Bounds on the hydrogen-migration energies of HCP

HCP lies in the yz plane, with z pointing from C to P and H on the +y side. The geometries, and the symmetries whose lowest states are wanted, are (each labelled in its own group):
∠HCP | C–H | C–P | state | configuration
50° | 1.72 Å | 1.66 Å | ¹A′ in Cs | 6a′² 7a′² 8a′² 9a′² 2a″²
70° | 1.22 Å | 1.62 Å | ¹A′ in Cs | 6a′² 7a′² 8a′² 9a′² 2a″²
90° | 1.14 Å | 1.60 Å | ¹A′ in Cs | 6a′² 7a′² 8a′² 9a′² 2a″²
180° | 1.08 Å | 1.54 Å | ¹A₁ in C₂v | 5σ² 6σ² 7σ² 2π⁴

At each geometry Ĥ is the Coulomb Hamiltonian of 10 electrons (12 more are frozen) in 9 orbitals: the highest occupied orbitals of restricted Hartree–Fock in cc-pVTZ, and the virtual combinations that complete the STO-3G space by largest overlap. Its rounded integrals define a finite-basis problem, not the continuum one. Bound the energy differences, in mEh, from k Lanczos steps on each Hartree–Fock (HF) determinant. Bounds are rounded outwards. Widths are taken from the printed bounds; other table entries, intermediate steps and diagnostics use unrounded values.

As exceptions, Ritz differences, bounds on differences and percentages based on them come from bounds that are already rounded. The percentage after “at least” is rounded down.

Count each spectrum from its own HF energy (−379.150 Eh at 180°), so that the first Lanczos element is a₁ = 0. Later diagonal elements are a_k, and off-diagonal ones b_k. β is the second level rounded down, proved by an untimed Cholesky factorization of the whole matrix with its lowest state lifted. Percentages are the largest uncertified weights of excitations.
∠HCP | HF energy | states | second level | β | largest part of b₁² | b₁ | a₂ | b₂
50° | 92.03849 | 2744 | 89% 9a′ → 10a′ | 83 | 11% 9a′ 2a″ → 3a″ 12a′ | 367.72 | 1473.85 | 716.55
70° | 80.34748 | 2744 | 81% 9a′ → 10a′ | 68 | 10% 9a′ 2a″ → 3a″ 12a′ | 386.62 | 1617.54 | 759.09
90° | 70.98644 | 2744 | 74% 9a′ → 10a′ | 60 | 7.0% 2a″² → 3a″² | 394.62 | 1667.53 | 801.60
180° | 0 | 1436 | 96% 2π → 3π | 171 | 32% 2π² → 3π² | 426.87 | 1760.50 | 850.34

The lowest Ritz value U is an upper bound, and Temple's U − σ²/(β − U) a lower one. Lehmann's, the best from the same moments, is the lowest level after adding the diagonal element that makes β an eigenvalue. Take k = 2. At 180°, U = 1760.50/2 − √(1760.50²/4 + 426.87²) ≈ −98.04, with the residual σ = 850.34×98.04/√(426.87² + 98.04²) = 190.34, so Temple gives −98.04 − 190.34²/269.04 ≈ −232.8. Lehmann's extra element is 171 + 850.34²/(1760.50 − 171 + 426.87²/171) = 443.3, which gives −210.6. At 50°, U = 1473.85/2 − √(1473.85²/4 + 367.72²) ≈ −86.65, with the residual σ = 716.55×86.65/√(367.72² + 86.65²) = 164.35, so Temple gives −86.65 − 164.35²/169.65 ≈ −245.9. Lehmann's extra element is 83 + 716.55²/(1473.85 − 83 + 367.72²/83) = 253.0, which gives −221.1.

To enclose the difference between 50° and 180° (uncertified, 107.3), start from that of the HF energies, add a bound on the first one's correlation energy, and subtract the opposite bound on the second's. The correlation energies shown use Lehmann's bound:
k | ms | correlation, 180° | correlation, 50° | Ritz difference (no bound) | Temple | Lehmann | width/difference
1 | 12 | [−1065.6, 0] | [−1629.2, 0] | 92.0 | [−1537.2, 1157.7] | [−1537.2, 1157.7] | 25
2 | 23 | [−210.6, −98.0] | [−221.1, −86.6] | 103.4 | [−55.9, 238.3] | [−31.1, 216.1] | 2.3
3 | 35 | [−139.9, −113.1] | [−129.6, −99.2] | 105.94 | [64.8, 143.5] | [75.5, 132.8] | 0.53
4 | 46 | [−126.0, −117.5] | [−112.4, −102.5] | 107.04 | [91.5, 120.8] | [97.1, 115.6] | 0.17
6 | 69 | [−120.7, −119.5] | [−105.9, −104.2] | 107.34 | [104.2, 109.5] | [105.6, 108.6] | 0.028
8 | 92 | [−120.11, −119.88] | [−104.89, −104.60] | 107.32 | [106.72, 107.90] | [107.02, 107.55] | 0.0049
10 | 120 | [−119.986, −119.956] | [−104.722, −104.670] | 107.32 | [107.216, 107.374] | [107.272, 107.355] | 0.00077

Against the uncertified −119.96 and −104.69, the printed upper bounds at k = 4 are off by 2.46 and 2.19, which cancel to 0.27 in their difference. In the enclosure they add, along with Lehmann's 6.04 and 7.71, to 18.4 before its own rounding. The first row to prove that 50° lies above 180° is k = 3. Correlation within this space raises the difference by at least 16%.

∠HCP | largest weights (uncertified) | correlation, k = 10 | above 180° | kJ/mol | CCSD(T), kJ/mol
50° | 91% RHF and 1.9% 2a″² → 3a″² | [−104.722, −104.670] | [107.272, 107.355] | [281.64, 281.87] | 257.4
70° | 90% RHF and 1.4% 2a″² → 3a″² | [−107.28, −107.08] | [93.023, 93.254] | [244.23, 244.84] | 213.8
90° | 86% RHF and 2.1% 9a′ → 10a′ | [−115.72, −115.33] | [75.222, 75.643] | [197.4, 198.7] | 170.4
180° | 91% RHF and 5.4% 2π² → 3π² | [−119.986, −119.956] | 0 | 0 | 0

No other symmetry of the same spin in this space falls below these bounds. So in this model any path from 180° through the 50° geometry climbs at least 281.64 kJ/mol; other paths are not bounded. The last column, uncertified, correlates the valence electrons in all of cc-pVTZ. It puts 50° 8.6% below the middle of its interval, an effect of the small space that the bounds do not cover.